# A lower bound for every wave function made of electron pairs in fixed orbitals: 8 electrons in 6 orbitals of methyl nitrite with its O2–N–O4 angle at 80°

Methyl nitrite (CH₃NO₂, SMILES CON=O, with its heavy atoms numbered from the left), with its O2–N–O4 angle set to 80°. Its heavy atoms lie in the xy plane. Bond lengths in Å: O2–N 1.33; N–O4 1.20. We keep 8 electrons in 6 localized RHF/6-31G orbitals, and freeze the other 24. Filled in the mean field: 1 = σ(O2–N), 2 = πz(N–O4), 3 = pz(O2), 4 = p(O4). Empty: 5 = πz*(N–O4), 6 = σ*(O2–N). Only h_pp and the Coulomb and exchange integrals are kept, as no others matter below.

H = Σ h_pq E_pq + ½ Σ (pq|rs) (E_pq E_rs − δ_qr E_ps), where E_pq = a†_p↑ a_q↑ + a†_p↓ a_q↓. It is defined by these rounded integrals, in units of 10 millihartree, with h_pq = h_qp and (pq|rs) = (qp|rs) = (rs|pq). Any others are zero.
h11 = −439, h22 = −383, h33 = −372, h44 = −392, h55 = −345, h66 = −343
(11|11) = 75, (11|22) = 40, (11|33) = 60, (11|44) = 35, (11|55) = 48, (11|66) = 71, (22|22) = 59, (22|33) = 33, (22|44) = 60, (22|55) = 54, (22|66) = 42, (33|33) = 72, (33|44) = 31, (33|55) = 38, (33|66) = 57, (44|44) = 82, (44|55) = 49, (44|66) = 36, (55|55) = 58, (55|66) = 52, (66|66) = 72
(12|12) = 1, (13|13) = 4, (15|15) = 2, (16|16) = 20, (23|23) = 1, (24|24) = 3, (25|25) = 17, (26|26) = 1, (35|35) = 5, (36|36) = 3, (45|45) = 1, (46|46) = 1, (56|56) = 2

Proved bounds are rounded outwards, the gaps between them come from the printed numbers, and a number after “at most” is rounded up. Means, estimates and other approximate numbers below are rounded one at a time, so a list of them can miss its exact total in the last digit, and one that shows as zero may just be small.

Let E be the lowest energy of 8 electrons among states in which each of these orbitals is either empty or doubly occupied (seniority zero). They include perfect pairing, the antisymmetrized geminal power and pair coupled cluster in these orbitals, so a lower bound on E limits the expectation value of H in any of those wave functions.

## Pairs as hard-core bosons

Let b_p = a_p↓ a_p↑ and N_p = b_p†b_p, which is 0 or 1. The b of different orbitals commute, and b_p b_p† = 1 − N_p. On these states
H = Σ_p (2 h_pp + (pp|pp)) N_p + Σ_{p<q} (4 (pp|qq) − 2 K_pq) N_p N_q + Σ_{p<q} K_pq (b_p†b_q + b_q†b_p),
with K_pq = (pq|pq). Count departures from the mean-field state Φ by x_i = 1 − N_i for its filled orbitals and x_a = N_a for its empty ones. Then the first two sums are
D = −1866 + 273 x1 + 185 x2 + 186 x3 + 204 x4 + 74 x5 + 160 x6 + 158 x1x2 + 232 x1x3 + 140 x1x4 − 188 x1x5 − 244 x1x6 + 130 x2x3 + 234 x2x4 − 182 x2x5 − 166 x2x6 + 124 x3x4 − 142 x3x5 − 222 x3x6 − 194 x4x5 − 142 x4x6 + 204 x5x6

## A trial state

Moving a pair from i to a raises D by some Δ. If that were the only excitation, it would have the amplitude −t, with t = K/(Δ/2 + √(Δ²/4 + K²)), and would lower the energy by K t. These are the main ones.

| i → a | K | Δ | t | K t |
| --- | --- | --- | --- | --- |
| 1 → 5 | 2 | 159 | 0.013 | 0.03 |
| 1 → 6 | 20 | 189 | 0.1047 | 2.09 |
| 2 → 5 | 17 | 77 | 0.211 | 3.59 |
| 2 → 6 | 1 | 179 | 0.006 | 0.01 |
| 3 → 5 | 5 | 118 | 0.042 | 0.21 |
| 3 → 6 | 3 | 124 | 0.024 | 0.07 |
| 4 → 5 | 1 | 84 | 0.012 | 0.01 |
| 4 → 6 | 1 | 222 | 0.0045 | 0.00 |

Tuning the amplitudes numerically for the lowest energy gives
ψ = exp(−0.01 b5†b1 − 0.1 b6†b1 − 0.21 b5†b2 − 0.04 b5†b3 − 0.02 b6†b3) Φ.
Summing exactly over its 9 configurations gives ⟨x⟩ ≈ (0.010, 0.042, 0.002, 0.000, 0.044, 0.010). D has the mean −1860.63 and the hops −11.28, both rounded up, so E ≤ −1871.91.

## A nearly linear bound on D

The squares will need a positive multiple of each x, so first get rid of most of D's products. They are large, but they are nearly those of the square of the total charge. With y_i = −x_i and y_a = x_a, the sum Σ y is zero, so we may subtract (Σ λ_p y_p)(Σ y). That takes λ_p + λ_q from the coefficient of each y_p y_q, and λ_p from that of x_p, as x² = x. If every y_p y_q had the same coefficient, taking each λ to be half of it would remove them all. In general we tune the λ numerically for the best final bound, together with the bounds on the products that remain. That tuning allows the square of any combination of the b, or of the b†, and not only the simpler squares in the next section. Tuning the λ, with general squares and nothing rounded, reaches a lower bound of about −1871.95 (computed, not proved). With
λ = (114, 38, 92, 26, 74, 130),
D = −1866 + 159 x1 + 147 x2 + 94 x3 + 178 x4 + 30 x6 + 6 x1x2 + 26 x1x3 + 170 x2x4 − 70 x2x5 + 2 x2x6 + 6 x3x4 + 24 x3x5 − 94 x4x5 + 14 x4x6
Keep each positive product k_ia x_i x_a whose filled and empty orbitals are joined by a hop, and drop the other positive products. Bound each negative one by its own x, using x_p (1 − x_q) ≥ 0:
−70 x2x5 ≥ −70 x2, −94 x4x5 ≥ −94 x4
That leaves
D ≥ −1866 + 159 x1 + 77 x2 + 94 x3 + 84 x4 + 30 x6 + 2 x2x6 + 24 x3x5 + 14 x4x6

## Squares that vanish to first order

To first order in its amplitudes, a state like ψ is annihilated by B_i = b_i† + Σ_a t_ia b_a† and by B_a = b_a + Σ_i t_ia b_i. Subtract Σ z_p B_p†B_p from H. Subtract the square of b_i†b_a + t_ia too, with the weight k_ia, which uses up a kept product and costs k_ia t_ia². That removes the hop between i and a exactly if t_ia = K_ia/(z_i + z_a + k_ia). The squares of the B also contain z_p x_p + r_p (1 − x_p), where r_p = Σ_q z_q t_pq², which we round up, and the r are what lowers the bound. A hop c between two filled or two empty orbitals becomes a square when |c| (x_p + x_q) is added, so that is taken from the x too. The z should be as large as all this allows. Subtracting μ Σ y trades the filled orbitals' coefficients against the empty ones'. The numerically tuned value μ = −37 leaves room for
z = (118, 37.5, 52.6, 43.9, 37.3, 66.6)
B1 = b1† + (2/155.3) b5† + (20/184.6) b6†
B2 = b2† + (17/74.8) b5† + (1/106.1) b6†
B3 = b3† + (5/113.9) b5† + (3/119.2) b6†
B4 = b4† + (1/81.2) b5† + (1/124.5) b6†
B5 = b5 + (2/155.3) b1 + (17/74.8) b2 + (5/113.9) b3 + (1/81.2) b4
B6 = b6 + (20/184.6) b1 + (1/106.1) b2 + (3/119.2) b3 + (1/124.5) b4

The squares' cross terms also change the hops between two filled or two empty orbitals, to c = K_pq − Σ_s z_s t_ps t_qs. The table below adds up their unrounded sizes for each orbital, and rounds up. The c are about
0.82 for 1–2, 3.80 for 1–3, −0.06 for 1–4, 0.61 for 2–3, 2.89 for 2–4, −0.03 for 3–4, 1.69 for 5–6

| orbital | coefficient of x, with μ | z | r | sizes of its leftover hops | what is left |
| --- | --- | --- | --- | --- | --- |
| 1 | 122 | 118 | 0.788 | 4.69 | 0.098 |
| 2 | 40 | 37.5 | 1.933 | 4.33 | 0.103 |
| 3 | 57 | 52.6 | 0.115 | 4.45 | 0.065 |
| 4 | 47 | 43.9 | 0.01 | 2.99 | 0.12 |
| 5 | 37 | 37.3 | 2.065 | 1.7 | 0.065 |
| 6 | 67 | 66.6 | 1.425 | 1.7 | 0.125 |

No leftover is negative. The terms k t² add up to at most 0.048. Hence E ≥ −1866 − 0.788 − 1.933 − 0.115 − 0.01 − 2.065 − 1.425 − 0.048 = −1872.384.

The lower bound is at most 0.48 below the upper bound. Evaluating each nonnegative part in ψ shows where that slack lies.

| part | slack |
| --- | --- |
| the squares for the filled orbitals | 0.04 |
| the squares for the empty orbitals | 0.05 |
| the squares for the leftover hops | 0.37 |
| the squares of the b_i†b_a + t | 0.00 |
| the products that were dropped or bounded | 0.00 |
| the leftover terms in x, and rounding | 0.01 |
| rounding of the total and of the rows above | 0.01 |

## Putting the other hops to work

A hop K between two filled or two empty orbitals was paid for by the plain square of b_p + b_q or its adjoint, which doesn't vanish on ψ. Use the square of B_p + B_q instead. It pays for part of the main hops as well, and should win back up to about K Σ_s (t_ps + t_qs)².

| hop | K | estimated gain |
| --- | --- | --- |
| 1–2 | 1 | 0.07 |
| 1–3 | 4 | 0.08 |
| 2–3 | 1 | 0.07 |
| 2–4 | 3 | 0.17 |
| 5–6 | 2 | 0.15 |

Do this for 1–2, 1–3, 2–3, 2–4 and 5–6. So subtract Σ Z_pq B_p†B_q, where the matrix Z has z on its diagonal and these K off it, and is positive definite. The amplitudes must now solve Σ_j Z_ij t_ja + Σ_b t_ib Z_ba + k_ia t_ia = K_ia, and r_p = Σ t_pq Z_qs t_sp. With μ = −38, take
z = (121.3, 40.2, 55.5, 45.8, 39.6, 69)
B1 = b1† + 0.0088 b5† + 0.1046 b6†
B2 = b2† + 0.2122 b5† + 0.0039 b6†
B3 = b3† + 0.0396 b5† + 0.0201 b6†
B4 = b4† + 0.0041 b5† + 0.0076 b6†
B5 = b5 + 0.0088 b1 + 0.2122 b2 + 0.0396 b3 + 0.0041 b4
B6 = b6 + 0.1046 b1 + 0.0039 b2 + 0.0201 b3 + 0.0076 b4

The squares' cross terms also change the hops between two filled or two empty orbitals, to c = K_pq − Z_pq − Σ t_ps Z_su t_uq. The table below adds up their unrounded sizes for each orbital, and rounds up. The c are about
−0.15 for 1–2, −0.17 for 1–3, −0.06 for 1–4, −0.35 for 2–3, −0.04 for 2–4, −0.02 for 3–4, −0.24 for 5–6

| orbital | coefficient of x, with μ | z | r | sizes of its leftover hops | what is left |
| --- | --- | --- | --- | --- | --- |
| 1 | 121 | 121.3 | 0.762 | 0.38 | 0.082 |
| 2 | 39 | 40.2 | 1.788 | 0.54 | 0.048 |
| 3 | 56 | 55.5 | 0.094 | 0.54 | 0.054 |
| 4 | 46 | 45.8 | 0.005 | 0.12 | 0.085 |
| 5 | 38 | 39.6 | 1.936 | 0.24 | 0.096 |
| 6 | 68 | 69 | 1.371 | 0.24 | 0.131 |

No leftover is negative. Rounding the amplitudes leaves hops between filled and empty orbitals whose sizes add up to at most 0.031. The terms k t² add up to at most 0.039. Hence E ≥ −1866 − 0.762 − 1.788 − 0.094 − 0.005 − 1.936 − 1.371 − 0.031 − 0.039 = −1872.026.

The lower bound is at most 0.12 below the upper bound. Evaluating each nonnegative part in ψ shows where that slack lies.

| part | slack |
| --- | --- |
| the squares for the filled orbitals | 0.01 |
| the squares for the empty orbitals | 0.02 |
| the squares for the leftover hops | 0.03 |
| the squares of the b_i†b_a + t | 0.00 |
| the products that were dropped or bounded | 0.00 |
| the leftover terms in x, and rounding | 0.05 |
| rounding of the total and of the rows above | 0.01 |

## Testing a natural-orbital functional

Piris's functional PNOF7 prescribes the means of x_p x_q and b_p†b_q directly, without a wave function. Pair the orbitals as 1–6 and 2–5, and let φ_p = √(⟨x_p⟩(1 − ⟨x_p⟩)). The two orbitals of a pair are excited together, with ⟨b_i†b_a⟩ = −φ_i. Orbitals of different pairs are excited independently, and yet have ⟨b_p†b_q⟩ = −φ_p φ_q. With ⟨x⟩ = 0.012 and 0.045 for the pairs, which is near its minimum, and 0 for any other orbital, its energy is about −1871.94. That is above the proved bound, so this test doesn't rule these means out.

## Result

So, rounding outwards, −1872.03 ≤ E ≤ −1871.91 is proved for this Hamiltonian. The window is 0.12 wide (about 1.2 millihartree), against the 5.91 by which the upper bound lies below the mean-field determinant. Diagonalizing in floating point gives E ≈ −1871.92, which isn't part of the proof.

# The same method for 8 electrons in 6 orbitals of methyl nitrite with its O2–N–O4 angle at 100°

Methyl nitrite (CH₃NO₂, SMILES CON=O, with its heavy atoms numbered from the left), with its O2–N–O4 angle set to 100°. Its heavy atoms lie in the xy plane. Bond lengths in Å: O2–N 1.33; N–O4 1.20. We keep 8 electrons in 6 localized RHF/6-31G orbitals, and freeze the other 24. Filled in the mean field: 1 = σ(O2–N), 2 = πz(N–O4), 3 = pz(O2), 4 = p(O4). Empty: 5 = πz*(N–O4), 6 = σ*(O2–N). Only h_pp and the Coulomb and exchange integrals are kept, as no others matter below.

H = Σ h_pq E_pq + ½ Σ (pq|rs) (E_pq E_rs − δ_qr E_ps), where E_pq = a†_p↑ a_q↑ + a†_p↓ a_q↓. It is defined by these rounded integrals, in units of 10 millihartree, with h_pq = h_qp and (pq|rs) = (qp|rs) = (rs|pq). Any others are zero.
h11 = −447, h22 = −373, h33 = −364, h44 = −375, h55 = −342, h66 = −340
(11|11) = 79, (11|22) = 39, (11|33) = 61, (11|44) = 33, (11|55) = 49, (11|66) = 72, (22|22) = 59, (22|33) = 31, (22|44) = 59, (22|55) = 54, (22|66) = 42, (33|33) = 71, (33|44) = 28, (33|55) = 38, (33|66) = 57, (44|44) = 79, (44|55) = 49, (44|66) = 36, (55|55) = 58, (55|66) = 52, (66|66) = 72
(12|12) = 1, (13|13) = 4, (14|14) = 1, (15|15) = 2, (16|16) = 20, (23|23) = 1, (24|24) = 3, (25|25) = 17, (26|26) = 1, (35|35) = 6, (36|36) = 3, (45|45) = 1, (46|46) = 2, (56|56) = 3

Let E be the lowest energy of 8 electrons among states in which each of these orbitals is either empty or doubly occupied (seniority zero).

## Pairs as hard-core bosons

On these states
H = Σ_p (2 h_pp + (pp|pp)) N_p + Σ_{p<q} (4 (pp|qq) − 2 K_pq) N_p N_q + Σ_{p<q} K_pq (b_p†b_q + b_q†b_p),
with K_pq = (pq|pq). Count departures from the mean-field state Φ by x_i = 1 − N_i for its filled orbitals and x_a = N_a for its empty ones. Then the first two sums are
D = −1846 + 295 x1 + 181 x2 + 187 x3 + 199 x4 + 82 x5 + 168 x6 + 154 x1x2 + 236 x1x3 + 130 x1x4 − 192 x1x5 − 248 x1x6 + 122 x2x3 + 230 x2x4 − 182 x2x5 − 166 x2x6 + 112 x3x4 − 140 x3x5 − 222 x3x6 − 194 x4x5 − 140 x4x6 + 202 x5x6

## A trial state

| i → a | K | Δ | t | K t |
| --- | --- | --- | --- | --- |
| 1 → 5 | 2 | 185 | 0.011 | 0.02 |
| 1 → 6 | 20 | 215 | 0.092 | 1.84 |
| 2 → 5 | 17 | 81 | 0.201 | 3.42 |
| 2 → 6 | 1 | 183 | 0.005 | 0.01 |
| 3 → 5 | 6 | 129 | 0.046 | 0.28 |
| 3 → 6 | 3 | 133 | 0.023 | 0.07 |
| 4 → 5 | 1 | 87 | 0.011 | 0.01 |
| 4 → 6 | 2 | 227 | 0.009 | 0.02 |

Tuning the amplitudes numerically for the lowest energy gives
ψ = exp(−0.01 b5†b1 − 0.09 b6†b1 − 0.2 b5†b2 − 0.04 b5†b3 − 0.02 b6†b3 − 0.01 b6†b4) Φ.
Summing exactly over its 13 configurations gives ⟨x⟩ ≈ (0.008, 0.038, 0.002, 0.000, 0.040, 0.009). D has the mean −1840.87 and the hops −10.70, both rounded up, so E ≤ −1851.57.

## A nearly linear bound on D

With y_i = −x_i and y_a = x_a, the sum Σ y is zero, so we may subtract (Σ λ_p y_p)(Σ y). Tuning the λ, with general squares and nothing rounded, reaches a lower bound of about −1851.64 (computed, not proved). With
λ = (121, 33, 89, 9, 69, 133),
D = −1846 + 174 x1 + 148 x2 + 98 x3 + 190 x4 + 13 x5 + 35 x6 + 26 x1x3 − 2 x1x5 + 6 x1x6 + 188 x2x4 − 80 x2x5 + 14 x3x4 + 18 x3x5 − 116 x4x5 + 2 x4x6
Keep each positive product k_ia x_i x_a whose filled and empty orbitals are joined by a hop, and drop the other positive products. Bound each negative one by its own x, using x_p (1 − x_q) ≥ 0:
−2 x1x5 ≥ −2 x1, −80 x2x5 ≥ −80 x2, −116 x4x5 ≥ −116 x4
That leaves
D ≥ −1846 + 172 x1 + 68 x2 + 98 x3 + 74 x4 + 13 x5 + 35 x6 + 6 x1x6 + 18 x3x5 + 2 x4x6

## Squares that vanish to first order

Subtract Σ z_p B_p†B_p from H. Subtract the square of b_i†b_a + t_ia too, with the weight k_ia, which uses up a kept product and costs k_ia t_ia². That removes the hop between i and a exactly if t_ia = K_ia/(z_i + z_a + k_ia). The numerically tuned value μ = −27 leaves room for
z = (139.9, 38.5, 66.6, 43.1, 39.3, 60.6)
B1 = b1† + (2/179.2) b5† + (20/206.5) b6†
B2 = b2† + (17/77.8) b5† + (1/99.1) b6†
B3 = b3† + (6/123.9) b5† + (3/127.2) b6†
B4 = b4† + (1/82.4) b5† + (2/105.7) b6†
B5 = b5 + (2/179.2) b1 + (17/77.8) b2 + (6/123.9) b3 + (1/82.4) b4
B6 = b6 + (20/206.5) b1 + (1/99.1) b2 + (3/127.2) b3 + (2/105.7) b4

The squares' cross terms also change the hops between two filled or two empty orbitals, to c = K_pq − Σ_s z_s t_ps t_qs. The table below adds up their unrounded sizes for each orbital, and rounds up. The c are about
0.84 for 1–2, 3.84 for 1–3, 0.88 for 1–4, 0.57 for 2–3, 2.88 for 2–4, −0.05 for 3–4, 2.68 for 5–6

| orbital | coefficient of x, with μ | z | r | sizes of its leftover hops | what is left |
| --- | --- | --- | --- | --- | --- |
| 1 | 145 | 139.9 | 0.574 | 5.57 | 0.104 |
| 2 | 41 | 38.5 | 1.883 | 4.3 | 0.083 |
| 3 | 71 | 66.6 | 0.126 | 4.47 | 0.056 |
| 4 | 47 | 43.1 | 0.028 | 3.82 | 0.108 |
| 5 | 40 | 39.3 | 2.019 | 2.68 | 0.039 |
| 6 | 62 | 60.6 | 1.369 | 2.68 | 0.089 |

No leftover is negative. The terms k t² add up to at most 0.1. Hence E ≥ −1846 − 0.574 − 1.883 − 0.126 − 0.028 − 2.019 − 1.369 − 0.1 = −1852.099.

The lower bound is at most 0.53 below the upper bound.

| part | slack |
| --- | --- |
| the squares for the filled orbitals | 0.04 |
| the squares for the empty orbitals | 0.05 |
| the squares for the leftover hops | 0.39 |
| the squares of the b_i†b_a + t | 0.00 |
| the products that were dropped or bounded | 0.03 |
| the leftover terms in x, and rounding | 0.01 |
| rounding of the total and of the rows above | 0.01 |

## Putting the other hops to work

A hop K between two filled or two empty orbitals was paid for by the plain square of b_p + b_q or its adjoint, which doesn't vanish on ψ. Use the square of B_p + B_q instead.

| hop | K | estimated gain |
| --- | --- | --- |
| 1–2 | 1 | 0.06 |
| 1–3 | 4 | 0.07 |
| 1–4 | 1 | 0.01 |
| 2–3 | 1 | 0.07 |
| 2–4 | 3 | 0.16 |
| 5–6 | 3 | 0.21 |

Do this for 1–2, 1–3, 1–4, 2–3, 2–4 and 5–6. So subtract Σ Z_pq B_p†B_q, where the matrix Z has z on its diagonal and these K off it, and is positive definite. The amplitudes must now solve Σ_j Z_ij t_ja + Σ_b t_ib Z_ba + k_ia t_ia = K_ia, and r_p = Σ t_pq Z_qs t_sp. With μ = −27, take
z = (145.1, 42.1, 70.5, 46.8, 41.6, 63)
B1 = b1† + 0.0072 b5† + 0.0929 b6†
B2 = b2† + 0.2023 b5† + 0.0022 b6†
B3 = b3† + 0.0439 b5† + 0.0187 b6†
B4 = b4† + 0.0038 b5† + 0.0169 b6†
B5 = b5 + 0.0072 b1 + 0.2023 b2 + 0.0439 b3 + 0.0038 b4
B6 = b6 + 0.0929 b1 + 0.0022 b2 + 0.0187 b3 + 0.0169 b4

The squares' cross terms also change the hops between two filled or two empty orbitals, to c = K_pq − Z_pq − Σ t_ps Z_su t_uq. The table below adds up their unrounded sizes for each orbital, and rounds up. The c are about
−0.13 for 1–2, −0.14 for 1–3, −0.10 for 1–4, −0.38 for 2–3, −0.04 for 2–4, −0.03 for 3–4, −0.23 for 5–6

| orbital | coefficient of x, with μ | z | r | sizes of its leftover hops | what is left |
| --- | --- | --- | --- | --- | --- |
| 1 | 145 | 145.1 | 0.55 | 0.37 | 0.08 |
| 2 | 41 | 42.1 | 1.706 | 0.56 | 0.046 |
| 3 | 71 | 70.5 | 0.108 | 0.55 | 0.058 |
| 4 | 47 | 46.8 | 0.019 | 0.18 | 0.039 |
| 5 | 40 | 41.6 | 1.895 | 0.23 | 0.065 |
| 6 | 62 | 63 | 1.309 | 0.23 | 0.079 |

No leftover is negative. Rounding the amplitudes leaves hops between filled and empty orbitals whose sizes add up to at most 0.017. The terms k t² add up to at most 0.088. Hence E ≥ −1846 − 0.55 − 1.706 − 0.108 − 0.019 − 1.895 − 1.309 − 0.017 − 0.088 = −1851.692.

The lower bound is at most 0.13 below the upper bound.

| part | slack |
| --- | --- |
| the squares for the filled orbitals | 0.01 |
| the squares for the empty orbitals | 0.02 |
| the squares for the leftover hops | 0.03 |
| the squares of the b_i†b_a + t | 0.00 |
| the products that were dropped or bounded | 0.03 |
| the leftover terms in x, and rounding | 0.03 |
| rounding of the total and of the rows above | 0.01 |

## Testing a natural-orbital functional

Piris's functional PNOF7 prescribes the means of x_p x_q and b_p†b_q directly, without a wave function. Pair the orbitals as 1–6 and 2–5, and let φ_p = √(⟨x_p⟩(1 − ⟨x_p⟩)). With ⟨x⟩ = 0.01 and 0.042 for the pairs, which is near its minimum, and 0 for any other orbital, its energy is about −1851.53. That is above the proved bound, so this test doesn't rule these means out.

## Result

So, rounding outwards, −1851.70 ≤ E ≤ −1851.57 is proved for this Hamiltonian. The window is 0.13 wide (about 1.3 millihartree), against the 5.57 by which the upper bound lies below the mean-field determinant. Diagonalizing in floating point gives E ≈ −1851.59, which isn't part of the proof.

# The same method for 8 electrons in 6 orbitals of methyl nitrite with its O2–N–O4 angle at 180°

Methyl nitrite (CH₃NO₂, SMILES CON=O, with its heavy atoms numbered from the left), with its O2–N–O4 angle set to 180°. Its heavy atoms lie in the xy plane. Bond lengths in Å: O2–N 1.33; N–O4 1.20. We keep 8 electrons in 6 localized RHF/6-31G orbitals, and freeze the other 24. Filled in the mean field: 1 = σ(O2–N), 2 = πz(N–O4), 3 = pz(O2), 4 = p(O4). Empty: 5 = πz*(N–O4), 6 = σ*(O2–N). Only h_pp and the Coulomb and exchange integrals are kept, as no others matter below.

H = Σ h_pq E_pq + ½ Σ (pq|rs) (E_pq E_rs − δ_qr E_ps), where E_pq = a†_p↑ a_q↑ + a†_p↓ a_q↓. It is defined by these rounded integrals, in units of 10 millihartree, with h_pq = h_qp and (pq|rs) = (qp|rs) = (rs|pq). Any others are zero.
h11 = −431, h22 = −356, h33 = −343, h44 = −350, h55 = −335, h66 = −330
(11|11) = 78, (11|22) = 37, (11|33) = 58, (11|44) = 28, (11|55) = 50, (11|66) = 75, (22|22) = 59, (22|33) = 26, (22|44) = 60, (22|55) = 54, (22|66) = 36, (33|33) = 74, (33|44) = 21, (33|55) = 36, (33|66) = 63, (44|44) = 82, (44|55) = 50, (44|66) = 28, (55|55) = 60, (55|66) = 50, (66|66) = 78
(12|12) = 2, (13|13) = 4, (15|15) = 4, (16|16) = 20, (23|23) = 1, (24|24) = 3, (25|25) = 17, (26|26) = 1, (35|35) = 5, (36|36) = 3, (45|45) = 1, (56|56) = 3

Let E be the lowest energy of 8 electrons among states in which each of these orbitals is either empty or doubly occupied (seniority zero).

## Pairs as hard-core bosons

On these states
H = Σ_p (2 h_pp + (pp|pp)) N_p + Σ_{p<q} (4 (pp|qq) − 2 K_pq) N_p N_q + Σ_{p<q} K_pq (b_p†b_q + b_q†b_p),
with K_pq = (pq|pq). Count departures from the mean-field state Φ by x_i = 1 − N_i for its filled orbitals and x_a = N_a for its empty ones. Then the first two sums are
D = −1767 + 304 x1 + 173 x2 + 202 x3 + 188 x4 + 96 x5 + 178 x6 + 144 x1x2 + 224 x1x3 + 112 x1x4 − 192 x1x5 − 260 x1x6 + 102 x2x3 + 234 x2x4 − 182 x2x5 − 142 x2x6 + 84 x3x4 − 134 x3x5 − 246 x3x6 − 198 x4x5 − 112 x4x6 + 194 x5x6

## A trial state

| i → a | K | Δ | t | K t |
| --- | --- | --- | --- | --- |
| 1 → 5 | 4 | 208 | 0.019 | 0.08 |
| 1 → 6 | 20 | 222 | 0.0894 | 1.79 |
| 2 → 5 | 17 | 87 | 0.188 | 3.20 |
| 2 → 6 | 1 | 209 | 0.0048 | 0.00 |
| 3 → 5 | 5 | 164 | 0.030 | 0.15 |
| 3 → 6 | 3 | 134 | 0.022 | 0.07 |
| 4 → 5 | 1 | 86 | 0.012 | 0.01 |

Tuning the amplitudes numerically for the lowest energy gives
ψ = exp(−0.02 b5†b1 − 0.09 b6†b1 − 0.19 b5†b2 − 0.03 b5†b3 − 0.02 b6†b3) Φ.
Summing exactly over its 9 configurations gives ⟨x⟩ ≈ (0.008, 0.035, 0.001, 0.000, 0.036, 0.008). D has the mean −1761.91 and the hops −10.30, both rounded up, so E ≤ −1772.21.

## A nearly linear bound on D

With y_i = −x_i and y_a = x_a, the sum Σ y is zero, so we may subtract (Σ λ_p y_p)(Σ y). Tuning the λ, with general squares and nothing rounded, reaches a lower bound of about −1772.25 (computed, not proved). With
λ = (131, 9, 93, −19, 61, 133),
D = −1767 + 173 x1 + 164 x2 + 109 x3 + 207 x4 + 35 x5 + 45 x6 + 4 x1x2 + 4 x1x6 + 244 x2x4 − 112 x2x5 + 10 x3x4 + 20 x3x5 − 20 x3x6 − 156 x4x5 + 2 x4x6
Keep each positive product k_ia x_i x_a whose filled and empty orbitals are joined by a hop, and drop the other positive products. Bound each negative one by its own x, using x_p (1 − x_q) ≥ 0:
−112 x2x5 ≥ −112 x2, −20 x3x6 ≥ −20 x3, −156 x4x5 ≥ −156 x4
That leaves
D ≥ −1767 + 173 x1 + 52 x2 + 89 x3 + 51 x4 + 35 x5 + 45 x6 + 4 x1x6 + 20 x3x5

## Squares that vanish to first order

Subtract Σ z_p B_p†B_p from H. Subtract the square of b_i†b_a + t_ia too, with the weight k_ia, which uses up a kept product and costs k_ia t_ia². That removes the hop between i and a exactly if t_ia = K_ia/(z_i + z_a + k_ia). The numerically tuned value μ = −7 leaves room for
z = (160.7, 41.3, 77.4, 41, 41.3, 50.8)
B1 = b1† + (4/202) b5† + (20/215.5) b6†
B2 = b2† + (17/82.6) b5† + (1/92.1) b6†
B3 = b3† + (5/138.7) b5† + (3/128.2) b6†
B4 = b4† + (1/82.3) b5†
B5 = b5 + (4/202) b1 + (17/82.6) b2 + (5/138.7) b3 + (1/82.3) b4
B6 = b6 + (20/215.5) b1 + (1/92.1) b2 + (3/128.2) b3

The squares' cross terms also change the hops between two filled or two empty orbitals, to c = K_pq − Σ_s z_s t_ps t_qs. The table below adds up their unrounded sizes for each orbital, and rounds up. The c are about
1.78 for 1–2, 3.86 for 1–3, −0.01 for 1–4, 0.68 for 2–3, 2.90 for 2–4, −0.02 for 3–4, 2.55 for 5–6

| orbital | coefficient of x, with μ | z | r | sizes of its leftover hops | what is left |
| --- | --- | --- | --- | --- | --- |
| 1 | 166 | 160.7 | 0.454 | 5.66 | 0.094 |
| 2 | 45 | 41.3 | 1.756 | 5.36 | 0.096 |
| 3 | 82 | 77.4 | 0.082 | 4.56 | 0.122 |
| 4 | 44 | 41 | 0.007 | 2.93 | 0.077 |
| 5 | 42 | 41.3 | 1.92 | 2.55 | 0.07 |
| 6 | 52 | 50.8 | 1.432 | 2.55 | 0.082 |

No leftover is negative. The terms k t² add up to at most 0.061. Hence E ≥ −1767 − 0.454 − 1.756 − 0.082 − 0.007 − 1.92 − 1.432 − 0.061 = −1772.712.

The lower bound is at most 0.51 below the upper bound.

| part | slack |
| --- | --- |
| the squares for the filled orbitals | 0.03 |
| the squares for the empty orbitals | 0.03 |
| the squares for the leftover hops | 0.40 |
| the squares of the b_i†b_a + t | 0.00 |
| the products that were dropped or bounded | 0.02 |
| the leftover terms in x, and rounding | 0.01 |
| rounding of the total and of the rows above | 0.02 |

## Putting the other hops to work

A hop K between two filled or two empty orbitals was paid for by the plain square of b_p + b_q or its adjoint, which doesn't vanish on ψ. Use the square of B_p + B_q instead.

| hop | K | estimated gain |
| --- | --- | --- |
| 1–2 | 2 | 0.12 |
| 1–3 | 4 | 0.07 |
| 2–3 | 1 | 0.06 |
| 2–4 | 3 | 0.14 |
| 5–6 | 3 | 0.19 |

Do this for 1–2, 1–3, 2–3, 2–4 and 5–6. So subtract Σ Z_pq B_p†B_q, where the matrix Z has z on its diagonal and these K off it, and is positive definite. The amplitudes must now solve Σ_j Z_ij t_ja + Σ_b t_ib Z_ba + k_ia t_ia = K_ia, and r_p = Σ t_pq Z_qs t_sp. With μ = −7, take
z = (166, 46, 81.6, 43.9, 43.4, 52.9)
B1 = b1† + 0.0154 b5† + 0.0892 b6†
B2 = b2† + 0.1892 b5† + 0.0024 b6†
B3 = b3† + 0.0324 b5† + 0.0189 b6†
B4 = b4† + 0.005 b5† − 0.0002 b6†
B5 = b5 + 0.0154 b1 + 0.1892 b2 + 0.0324 b3 + 0.005 b4
B6 = b6 + 0.0892 b1 + 0.0024 b2 + 0.0189 b3 − 0.0002 b4

The squares' cross terms also change the hops between two filled or two empty orbitals, to c = K_pq − Z_pq − Σ t_ps Z_su t_uq. The table below adds up their unrounded sizes for each orbital, and rounds up. The c are about
−0.19 for 1–2, −0.12 for 1–3, 0.00 for 1–4, −0.28 for 2–3, −0.04 for 2–4, −0.01 for 3–4, −0.35 for 5–6

| orbital | coefficient of x, with μ | z | r | sizes of its leftover hops | what is left |
| --- | --- | --- | --- | --- | --- |
| 1 | 166 | 166 | 0.44 | 0.32 | 0.12 |
| 2 | 45 | 46 | 1.557 | 0.51 | 0.047 |
| 3 | 82 | 81.6 | 0.069 | 0.41 | 0.059 |
| 4 | 44 | 43.9 | 0.002 | 0.06 | 0.042 |
| 5 | 42 | 43.4 | 1.807 | 0.35 | 0.057 |
| 6 | 52 | 52.9 | 1.365 | 0.35 | 0.115 |

No leftover is negative. Rounding the amplitudes leaves hops between filled and empty orbitals whose sizes add up to at most 0.025. The terms k t² add up to at most 0.053. Hence E ≥ −1767 − 0.44 − 1.557 − 0.069 − 0.002 − 1.807 − 1.365 − 0.025 − 0.053 = −1772.318.

The lower bound is at most 0.11 below the upper bound.

| part | slack |
| --- | --- |
| the squares for the filled orbitals | 0.01 |
| the squares for the empty orbitals | 0.01 |
| the squares for the leftover hops | 0.03 |
| the squares of the b_i†b_a + t | 0.00 |
| the products that were dropped or bounded | 0.02 |
| the leftover terms in x, and rounding | 0.04 |

## Testing a natural-orbital functional

Piris's functional PNOF7 prescribes the means of x_p x_q and b_p†b_q directly, without a wave function. Pair the orbitals as 1–6 and 2–5, and let φ_p = √(⟨x_p⟩(1 − ⟨x_p⟩)). With ⟨x⟩ = 0.009 and 0.038 for the pairs, which is near its minimum, and 0 for any other orbital, its energy is about −1772.33. That is very close to the proved bound, so we draw no conclusion from it.

## Result

So, rounding outwards, −1772.32 ≤ E ≤ −1772.21 is proved for this Hamiltonian. The window is 0.11 wide (about 1.1 millihartree), against the 5.21 by which the upper bound lies below the mean-field determinant. Diagonalizing in floating point gives E ≈ −1772.22, which isn't part of the proof.